A characteristic polynomial for the quantum Fredrickson–Andersen model on a triangle

The bonds ⟨ij⟩ are 1–2, 1–3, 2–3. Each site is 0 or 1 (excited, at energy δ), and at least one is excited. A site flips with amplitude −g times its number of excited neighbours. Enclose the lowest eigenvalue E₀ for
  (a) g = 1; δ = 1
  (b) g = 1; δ = 12
  (c) g = 2; δ = 3
  (d) g = 1; δ = 8

Bounds are rounded outwards (lower ones down, upper ones up). Percentages come from the rounded numbers as printed.

(a) No off-diagonal element is positive, so by Perron–Frobenius some ground state is nonnegative and has every symmetry. Up to the site permutations (1 2 3) and (1 2), the amplitudes (with their weights) are ψ₁ on 100 (3), ψ₂ on 110 (3), ψ₃ on 111 (1). The weight w counts the configurations that share an amplitude. H is symmetric for the squared norm Σ wψ², and ⟨H⟩ = Σ wψ(Hψ)/Σ wψ². On the amplitudes, H acts as
  (Hψ)₁ = ψ₁ − 2ψ₂
  (Hψ)₂ = −2ψ₁ + 2ψ₂ − 2ψ₃
  (Hψ)₃ = −6ψ₂ + 3ψ₃
The sums of the principal minors, size by size, are 1 + 2 + 3 = 6; −2 + 3 − 6 = −5; −18. So q(x) = det(x − H) = x³ − 6x² − 5x + 18.

Expand about a whole number just below the spectrum: q(−2 + u) = u³ − 12u² + 31u − 4. The roots u are real because H is Hermitian, and positive because the signs alternate. With cₖ the coefficient of uᵏ, Σ 1/u = −c₁/c₀ and Σ 1/u² = (c₁² − 2c₀c₂)/c₀², and each sum exceeds the term of the lowest root. Σ 1/u = 31/4 gives E₀ ≥ −1.8710 (Newton's step), and Σ 1/u² = (31² − 2·4·12)/4² gives E₀ ≥ −2 + 4/√865 ≥ −1.8640. The quotient of the sums is a weighted mean of the roots, so E₀ ≤ −2 + 31·4/865 ≤ −1.8566. The trial state ψ = (5, 7, 9) has Hψ = (−9, −14, −15) and ⟨H⟩ = (−135 − 294 − 135)/(75 + 147 + 81) = −188/101 ≤ −1.8613.

Hence −1.8640 ≤ E₀ ≤ −1.8613, a gap of 0.094% of the trial energy's depth below the best unsymmetrized configuration (at 1). Numerically (uncertified) E₀ ≈ −1.86388, so the upper bound has 96% of the slack.

(b) Now
  (Hψ)₁ = 12ψ₁ − 2ψ₂
  (Hψ)₂ = −2ψ₁ + 24ψ₂ − 2ψ₃
  (Hψ)₃ = −6ψ₂ + 36ψ₃
The minors add to 12 + 24 + 36 = 72; 284 + 432 + 852 = 1568; 10080. So q(x) = x³ − 72x² + 1568x − 10080.

Now q(11 + u) = u³ − 39u² + 347u − 213. Σ 1/u = 347/213 gives E₀ ≥ 11.6138, and Σ 1/u² = (347² − 2·213·39)/213² gives E₀ ≥ 11 + 213/√103795 ≥ 11.6611. Their quotient gives E₀ ≤ 11 + 347·213/103795 ≤ 11.7121. The trial state ψ = (6, 1, 0) has Hψ = (70, 12, −6) and ⟨H⟩ = (1260 + 36)/(108 + 3) = 432/37 ≤ 11.6757.

Hence 11.6611 ≤ E₀ ≤ 11.6757, a gap of 4.5% of the trial energy's depth below the best unsymmetrized configuration (at 12). Numerically E₀ ≈ 11.6623, so the upper bound has 92% of the slack.

(c) Now
  (Hψ)₁ = 3ψ₁ − 4ψ₂
  (Hψ)₂ = −4ψ₁ + 6ψ₂ − 4ψ₃
  (Hψ)₃ = −12ψ₂ + 9ψ₃
The minors add to 3 + 6 + 9 = 18; 2 + 27 + 6 = 35; −126. So q(x) = x³ − 18x² + 35x + 126.

Now q(−2 + u) = u³ − 24u² + 119u − 24. Σ 1/u = 119/24 gives E₀ ≥ −1.7984, and Σ 1/u² = (119² − 2·24·24)/24² gives E₀ ≥ −2 + 24/√13009 ≥ −1.7896. Their quotient gives E₀ ≤ −2 + 119·24/13009 ≤ −1.7804. The trial state ψ = (5, 6, 7) has Hψ = (−9, −12, −9) and ⟨H⟩ = (−135 − 216 − 63)/(75 + 108 + 49) = −207/116 ≤ −1.7844.

Hence −1.7896 ≤ E₀ ≤ −1.7844, a gap of 0.11% of the trial energy's depth below the best unsymmetrized configuration (at 3). Numerically E₀ ≈ −1.78946, so the upper bound has 97% of the slack.

(d) Now
  (Hψ)₁ = 8ψ₁ − 2ψ₂
  (Hψ)₂ = −2ψ₁ + 16ψ₂ − 2ψ₃
  (Hψ)₃ = −6ψ₂ + 24ψ₃
The minors add to 8 + 16 + 24 = 48; 124 + 192 + 372 = 688; 2880. So q(x) = x³ − 48x² + 688x − 2880.

Now q(7 + u) = u³ − 27u² + 163u − 73. Σ 1/u = 163/73 gives E₀ ≥ 7.4478, and Σ 1/u² = (163² − 2·73·27)/73² gives E₀ ≥ 7 + 73/√22627 ≥ 7.4852. Their quotient gives E₀ ≤ 7 + 163·73/22627 ≤ 7.5259. The trial state ψ = (12, 3, 1) has Hψ = (90, 22, 6) and ⟨H⟩ = (3240 + 198 + 6)/(432 + 27 + 1) = 861/115 ≤ 7.4870.

Hence 7.4852 ≤ E₀ ≤ 7.4870, a gap of 0.35% of the trial energy's depth below the best unsymmetrized configuration (at 8). Numerically E₀ ≈ 7.48632, so the lower bound has 62% of the slack.